Certifying the spin gap of an open sawtooth chain of 4 triangles in the Hubbard model

The nine sites have one orbital each, and the 12 bonds are 1–2–3–4–5, 1–6, 2–6, 2–7, 3–7, 3–8, 4–8, 4–9 and 5–9. The Hamiltonian is H = −t Σ hᵢⱼ + U Σ nᵢ↑nᵢ↓, where hᵢⱼ = Σσ (c†ᵢσ cⱼσ + h.c.) hops along a bond. Here t = 1 and U = 2, so energies are in units of t.

For seven electrons in this finite lattice model, E(S) is the lowest energy with total spin S. Which spin lies lowest, and by how much?

Bounds are rounded outwards (lower ones down, upper ones up). Gaps and percentages come from the rounded numbers.

The one-electron levels are −2.9474, −2.1701, −1.1593, −0.3111, 1 (twice), 1.2859, 1.4812 and 1.8208, so seven free electrons leave an open shell, with one in the orbital at −0.3111. Site by site, the frontier orbital is (0.26, −0.18, 0, 0.18, −0.26, 0.26, −0.58, 0.58, −0.26) at −0.3111.

S | multiplets | free electrons | E(S) ≤ (numerical eigenvector)
1/2 | 6,048 | −12.86 | −10.700
3/2 | 3,780 | −10.71 | −8.997
5/2 | 720 | −7.54 | −6.643
7/2 | 36 | −3.30 | −3.302

The trial states suggest Δ = E(3/2) − E(1/2) ≈ 1.703, but a positive lower bound on Δ needs a lower bound on E(3/2) above −10.700. We minimize ⟨H⟩ over moments for which ⟨A†B⟩ is a positive semidefinite matrix, and verify the dual solution in interval arithmetic. The sector enters as ⟨A†Z⟩ = 0 for Z = Σnᵢ − 7 and the total Sᶻ − S and S⁺, which annihilate a multiplet's top state. Moments are averaged over the eight permutations of the sites that preserve H. Rung 0 draws A and B from 1, cᵢσ, nᵢ, nᵢ↑nᵢ↓, cᵢ↑cᵢ↓ and the spins Sᵢ, and each later rung adds a family, all together with adjoints, spin-rotated images and i ↔ j.

rung | added | moments | seconds | E(1/2) ≥ | E(3/2) ≥ | Δ ≥ | Δ ≤
0 | – | 169 and 169 | 0.1 | −12.865 | −10.706 | −0.006 | 3.868
1 | nᵢ↓cᵢ↑ on the 9 sites | 239 and 239 | 0.2 | −10.908 | −9.359 | 1.341 | 1.911
2 | Sᶻᵢcⱼ↑ + S⁻ᵢcⱼ↓ on the 12 bonds | 587 and 587 | 0.9 | −10.765 | −9.144 | 1.556 | 1.768
3 | Sᶻᵢcₖ↑ + S⁻ᵢcₖ↓ on the 12 pairs i, k two bonds apart | 1145 and 1145 | 3.5 | −10.740 | −9.120 | 1.580 | 1.743
4 | c†ⱼ↓cᵢ↑cᵢ↓ on the 12 bonds | 1812 and 1812 | 6.8 | −10.730 | −9.075 | 1.625 | 1.733
5 | c†c and cc on all 36 pairs (the D, Q and G conditions) | 2569 and 2569 | 25 | −10.710 | −9.019 | 1.681 | 1.713
6 | nᵢcⱼ↑ on the 12 bonds | 3314 and 3314 | 40 | −10.707 | −9.014 | 1.686 | 1.710

Rung 1 is the first to prove Δ > 0, and the last bracket is 1.4% as wide as the expected gap. For the other spins, rung 0 without the condition on S⁺ gives E(S) ≥ −7.536 for all S ≥ 5/2. So the ground state is a doublet, and these bounds put every other spin at least 1.686 higher. The differences of each rung's two lower bounds, 1.549, 1.621, 1.620, 1.655, 1.691 and 1.693 from rung 1 on, are only estimates. At rung 4, a rotation-invariant mixture with only ⟨S²⟩ ≥ 15/4 has 846 moments and gives E(3/2) ≥ −10.266, a loss of 1.191. Keeping Sᶻ = 3/2 but dropping the condition on S⁺ gives −9.075, with no loss at these digits.

Some uncertified moments at rung 6, beside the symmetry-averaged trial states', are:

moment | S = 1/2, optimum | S = 1/2, trial | S = 3/2, optimum | S = 3/2, trial
⟨Sᶻ₁⟩ | 0.027 | 0.027 | 0.252 | 0.253
⟨Sᶻ₂⟩ | 0.006 | 0.006 | −0.013 | −0.016
⟨Sᶻ₃⟩ | −0.032 | −0.033 | 0.057 | 0.057
⟨Sᶻ₇⟩ | 0.205 | 0.206 | 0.231 | 0.232
⟨h₁₂⟩ | 1.005 | 1.005 | 0.904 | 0.905
⟨h₁₆⟩ | 1.444 | 1.447 | 0.637 | 0.636
⟨h₂₃⟩ | 0.741 | 0.740 | 0.809 | 0.810
⟨h₂₇⟩ | 0.942 | 0.942 | 1.011 | 1.016
⟨h₃₇⟩ | 1.085 | 1.087 | 0.902 | 0.903
electrons per orbital at −1.1593 | 1.935 | 1.938 | 1.063 | 1.057
electrons per orbital at −0.3111 | 0.990 | 0.990 | 0.992 | 0.994
electrons per orbital at 1.0000 | 0.039 | 0.038 | 0.510 | 0.510
electrons per orbital at 1.2859 | 0.034 | 0.033 | 0.025 | 0.021
electrons per orbital at 1.4812 | 0.018 | 0.017 | 0.025 | 0.024

For other values of U the first rungs give these lower bounds on Δ.

U | E(1/2) ≤ | E(3/2) ≤ | difference | rung 1 | rung 2 | rung 3 | rung 4 | rung 5
−8 | −29.715 | −23.319 | 6.396 | 4.734 | 5.462 | 5.511 | 5.770 | 6.094
−2 | −15.939 | −13.176 | 2.763 | 2.361 | 2.492 | 2.514 | 2.626 | 2.736
1 | −11.675 | −9.758 | 1.917 | 1.792 | 1.859 | 1.871 | 1.890 | 1.912
4 | −9.278 | −7.912 | 1.366 | 0.628 | 1.085 | 1.125 | 1.197 | 1.291
8 | −7.734 | −6.749 | 0.985 | −0.031 | 0.577 | 0.624 | 0.731 | 0.833
16 | −6.545 | −5.850 | 0.695 | −0.436 | 0.220 | 0.267 | 0.400 | 0.488